Seven impenetrable particles of unequal masses

Point particles of masses 4, 1, 4, 6, 6, 2 and 6 keep that order in a hard box of length 1. H = −Σ(1/mᵢ)∂ᵢ², and ψ vanishes at every contact, so this is a billiard in a 7-simplex. Bound its ground energy E, in units of π².

Bounds are rounded outwards (lower ones down, upper ones up). Percentages come from the printed bounds.

Equal masses m are free fermions with E = 140/m, and adding mass lowers E, so 70/3 ≤ E ≤ 140.

Let s₀, …, s₇ be the gaps. Their product φ is positive, and its local energy Hφ/φ, whose minimum is a lower bound (Barta), is 1/(2s₀s₁) + 2/(s₁s₂) + 1/(2s₂s₃) + 1/(3s₃s₄) + 1/(3s₄s₅) + 1/(s₅s₆) + 1/(3s₆s₇). Apply AM–GM with the weights (5, 8, 3, 4, 3, 6, 4)/33. The resulting monomial is least at s = (5, 13, 11, 7, 7, 9, 10, 4)/66, so π²E ≥ 8×33³/(4⁴·5⁵·7¹⁴·8⁸·9⁹·10¹⁰·11¹¹·12⁹·13¹³·18³·20⁵·24⁸)^(1/33), or E ≥ 26.21.

Dropping the kinetic energy of every (k + 1)-th particle turns it into a wall that may stand anywhere. A block between walls costs e/length², and by Hölder the blocks together cost at least (Σ∛e)³. Unequal blocks are triangles and tetrahedra, certified by finite elements. Their e and all cube roots are rounded down.

k | frozen particles | blocks' masses and e | cost
1 | 1, 3, 5, 7 | (1) 1; (6) 1/6; (2) 1/2 | (1 + 0.550 + 0.793)³ ≥ 12.86
1 | 2, 4, 6 | (4) 1/4; (4) 1/4; (6) 1/6; (6) 1/6 | (0.629 + 0.629 + 0.550 + 0.550)³ ≥ 13.11
2 | 1, 4, 7 | (1, 4) 2.812; (6, 2) 1.555 | (1.411 + 1.158)³ ≥ 16.95
2 | 2, 5 | (4) 1/4; (4, 6) 1.031; (2, 6) 1.555 | (0.629 + 1.010 + 1.158)³ ≥ 21.88
2 | 3, 6 | (4, 1) 2.812; (6, 6) 5/6; (6) 1/6 | (1.411 + 0.941 + 0.550)³ ≥ 24.43
3 | 1, 5 | (1, 4, 6) 5.678; (2, 6) 1.555 | (1.784 + 1.158)³ ≥ 25.46
3 | 2, 6 | (4) 1/4; (4, 6, 6) 2.713; (6) 1/6 | (0.629 + 1.394 + 0.550)³ ≥ 17.03
3 | 3, 7 | (4, 1) 2.812; (6, 6, 2) 3.665 | (1.411 + 1.541)³ ≥ 25.72
3 | 4 | (4, 1, 4) 6.027; (6, 2, 6) 3.514 | (1.819 + 1.520)³ ≥ 37.22

Each particle moves in k of its k + 1 rows, so E ≥ 12.86 + 13.11 ≥ 25.97, E ≥ (16.95 + 21.88 + 24.43)/2 ≥ 31.63 and E ≥ (25.46 + 17.03 + 25.72 + 37.22)/3 ≥ 35.14. From above, try Πsᵃ, with a power a for each gap.

gap | adjacent Σ1/m | a | Σ(1/m)/(2a − 1) | mean s
s₀ | 1/4 | 1 | 1/4 | 3/30 = 0.100
s₁ | 1/4 + 1 = 5/4 | 7/4 | 1/2 | 4.5/30 = 0.150
s₂ | 1 + 1/4 = 5/4 | 7/4 | 1/2 | 4.5/30 = 0.150
s₃ | 1/4 + 1/6 = 5/12 | 5/4 | 5/18 | 3.5/30 = 0.117
s₄ | 1/6 + 1/6 = 1/3 | 5/4 | 2/9 | 3.5/30 = 0.117
s₅ | 1/6 + 1/2 = 2/3 | 3/2 | 1/3 | 4/30 = 0.133
s₆ | 1/2 + 1/6 = 2/3 | 3/2 | 1/3 | 4/30 = 0.133
s₇ | 1/6 | 1 | 1/6 | 3/30 = 0.100

With Σ(2a + 1) = 30 and the fourth column's sum, Dirichlet's integral gives π²E ≤ 29×28×(31/12)/4. A polynomial factor improves on it:

degree | terms | E ≤ | excess over 37.22 | time
0 | 1 | 53.14 | 43% | 5 ms
1 | 8 | 51.81 | 39% | 8 ms
2 | 36 | 47.84 | 29% | 10 ms
3 | 120 | 46.64 | 25% | 30 ms

So 37.22 ≤ E ≤ 46.64, where the lower bound is the cost of freezing particle 4, since each row is a bound by itself. The last trial state has the mean gaps (0.099, 0.165, 0.165, 0.116, 0.107, 0.131, 0.131, 0.086).